An infinite buckled honeycomb sheet of SiS, with a cell of 6.7 bohr and model ions

The sheet has two axes of 6.7 bohr at 120°, and each cell holds Si at (1/3, 2/3, 0.65) and S at (2/3, 1/3, −0.65), given as two fractions of those axes and a height z in bohr. The atoms are clamped model ions, with Z = 4, r_c = 1 for Si, and Z = 6, r_c = 0.8 for S. They repel as point charges, and attract an electron by −Z[erf(2r/r_c + 2) + erf(2r/r_c − 2)]/2r. Electrons, N = 10 per cell, move in all of three-dimensional space with kinetic energy p²/2 and repulsion 1/r (atomic units). Bound the ground-state energy per cell, e, in the limit of large periodic supercells. Then do the same for a second geometry (checkerboard sheet), with N = 10. That sheet has two perpendicular axes of 5.9 bohr, and each cell holds Si at (0, 0, 0) and S at (1/2, 1/2, 0), given as two fractions of those axes and a height z in bohr.

Bounds are rounded outwards (lower ones down, upper ones up). Gaps, percentages and bounds on energy differences come from the printed numbers.

From below. Replace the repulsion by erf(r/s)/r with s = 1.5, which is smaller and has a positive Fourier transform. Its energy then lies above its tangent at any reference charge (Onsager). Neutralize each ion by Gaussian clouds ∝ exp(−r²/w²), with the charges Si 4 (w = 2.2); S 6 (w = 1.6). The electrons become independent, and a cloud of charge q adds q erf(r/√(w² + s²))/r to its ion's potential, which makes it short-ranged:

r | 0.4 | 0.9 | 2 | 3 | 4
Si | 1.2 | −0.095 | −0.57 | −0.15 | −0.034
S | 1.9 | −1.3 | −0.59 | −0.11 | −0.015

The constants per cell are −N/(s√π) = −3.761 for the electrons' self-energy, −10.095 for the clouds', and 1.170 from the leftover repulsions Σqq′ erfc(d/√(w² + w′² + s²))/d between sites at distance d. They come from these pairs, at unrounded d:

pair | d | number per cell | energy
Si–S | 4.081 | 3 | 1.115
Si–Si | 6.700 | 3 | 0.044
S–S | 6.700 | 3 | 0.008
Si–S | 7.845 | 3 | 0.003
others | – | – | 5×10⁻⁵

Neumann walls can only lower the levels, so cut space at a centred slab of thickness 12. Outside it the potential exceeds −0.0035, so nothing there lies below the Fermi level, −0.0396. Each screened ion's potential is negative from the walls on, so adding its mirror images lowers the potential inside and makes it periodic. Those bands are certified with 1745 cosine and plane waves, where a Schur complement for the others costs 0.0033, and on 100 k-points, where concavity in k costs 0.020. With both allowances they sum to at least −3.419, and the occupied ones, with all but the farthest waves' part of that complement, are:

band | near k = 0 | sampled range | electrons | energy
1 | −0.756 | −0.756 to −0.711 | 2 | −1.455
2 | −0.284 | −0.441 to −0.284 | 2 | −0.796
3 | −0.237 | −0.341 to −0.237 | 2 | −0.578
4 | −0.237 | −0.254 to −0.197 | 2 | −0.447
5 | −0.124 | −0.124 to −0.040 | 2 | −0.122
The energies total −3.398. Concavity, the farthest waves and rounding take off another 0.021.

From above. Take Bloch orbitals that vanish on the walls (1636 waves, periodic parts frozen around each of 25 k-points). Confining the electric field to the slab can only raise its energy (Thomson), which bounds the electrostatics by an Ewald sum over mirror images, whose cores only repel. The freezing damps exchange at separation r by no more than a factor 1 − (r/15)², and what lies beyond is negative and dropped.

trial state | kinetic | ions and Hartree ≤ | exchange ≤ | e ≤ | time
unpolarized | 5.007 | −15.132 | −2.932 | −13.05 | 18 s

The lower bound depends on the clouds as follows, each with its own s. The sums list the three constants in the order above, and gaps are relative to the trial state's exchange energy.

clouds | s | constants + bands | e ≥ | gap to −13.05, over 2.932 | time
points (w = 0) | 2.3 | −2.453 − 12.756 + 0.214 − 3.146 | −18.15 | 174% | 15 s
Si 4 (w = 2.2); S 6 (w = 1.6) | 1.5 | −3.761 − 10.095 + 1.170 − 3.419 | −16.11 | 104% | 14 s

At fixed clouds, s trades two losses, measured here in the best trial state: the dropped repulsion erfc(r/s)/r, mirror images included, and the energy of the density's fluctuations about its mean.

s | dropped repulsion | fluctuations | constants + bands | e ≥
0.68 | 0.262 | 5.59 | −8.297 − 11.431 + 0.721 − 0.825 | −19.84
1 | 0.579 | 3.14 | −5.642 − 10.972 + 0.850 − 1.423 | −17.19
1.5 | 1.33 | 1.59 | −3.761 − 10.095 + 1.170 − 3.419 | −16.11
1.9 | 2.12 | 1.03 | −2.969 − 9.350 + 1.543 − 5.737 | −16.52
2.2 | 2.81 | 0.784 | −2.564 − 8.805 + 1.897 − 7.675 | −17.15

The walls can also be moved in. The spreads are the electrons' uncertified rms z.

slab | potential outside ≥ | e ≥ (Neumann) | spread | e ≤ (Dirichlet) | spread
8 | −0.096 | −16.24 | some at the floor | −12.87 | 1.37
10 | −0.020 | −16.13 | 1.53 | −13.00 | 1.46
12 | −0.0035 | −16.11 | 1.51 | −13.05 | 1.52

So −16.11 ≤ e ≤ −13.05, a gap of 0.306 per electron. Per cell it is 104% of the trial exchange energy and 23% of the upper bound's size. Narrowing the slab to 8 costs 0.13 below and 0.18 above, and there the proved floor outside, which is not sharp, limits the Fermi level. At s = 1.5 the two losses make up 43.5% and 52.0% of the gap, and the band sum's allowances 0.8%, which leaves 3.7% for the rest.

The second sheet. With s = 1.4 and the clouds Si 4 (w = 2.2); S 6 (w = 1.7), the pair terms include 1.336 from 4 Si–S at 4.172, 0.078 from 2 Si–Si at 5.900, 0.033 from 2 S–S at 5.900 and 0.002 from 2 Si–Si at 8.344. In a slab of 11, the floor outside is −0.0026 and the bands fill to −0.0220:

band | parity | near k = 0 | sampled range | electrons | energy
1 | even in z | −0.798 | −0.798 to −0.702 | 2 | −1.503
2 | even in z | −0.281 | −0.503 to −0.281 | 2 | −0.865
3 | even in z | −0.269 | −0.422 to −0.216 | 2 | −0.611
4 | even in z | −0.141 | −0.280 to −0.0001 | 1.68 | −0.191
5 | odd in z | −0.273 | −0.273 to −0.158 | 2 | −0.431
6 | odd in z | 0.076 | −0.045 to 0.076 | 0.32 | −0.013
The energies total −3.614. Concavity, the farthest waves and rounding take off another 0.029.

trial state | kinetic | ions and Hartree ≤ | exchange ≤ | e ≤ | time
unpolarized | 5.160 | −15.193 | −2.972 | −13.00 | 5 s

clouds | s | constants + bands | e ≥ | gap to −13.00, over 2.972 | time
points (w = 0) | 2.3 | −2.453 − 12.756 + 0.242 − 3.379 | −18.35 | 180% | 1 s
Si 4 (w = 2.2); S 6 (w = 1.7) | 1.4 | −4.030 − 9.946 + 1.450 − 3.643 | −16.17 | 107% | 0.9 s

s | dropped repulsion | fluctuations | constants + bands | e ≥
0.63 | 0.236 | 6.19 | −8.955 − 11.016 + 0.943 − 1.091 | −20.12
0.98 | 0.591 | 3.21 | −5.757 − 10.591 + 1.118 − 1.853 | −17.09
1.4 | 1.25 | 1.78 | −4.030 − 9.946 + 1.450 − 3.643 | −16.17
1.8 | 2.10 | 1.13 | −3.134 − 9.274 + 1.905 − 6.039 | −16.55
2.1 | 2.87 | 0.854 | −2.687 − 8.768 + 2.343 − 8.085 | −17.20

slab | potential outside ≥ | e ≥ (Neumann) | spread | e ≤ (Dirichlet) | spread
7 | −0.11 | −16.34 | some at the floor | −12.79 | 1.21
9 | −0.019 | −16.19 | 1.30 | −12.97 | 1.30
11 | −0.0026 | −16.17 | 1.28 | −13.00 | 1.34

So −16.17 ≤ e ≤ −13.00, a gap of 0.317 per electron. Per formula unit, the second energy minus the first lies between −3.12 and 3.11, though the upper bounds alone differ by 0.05.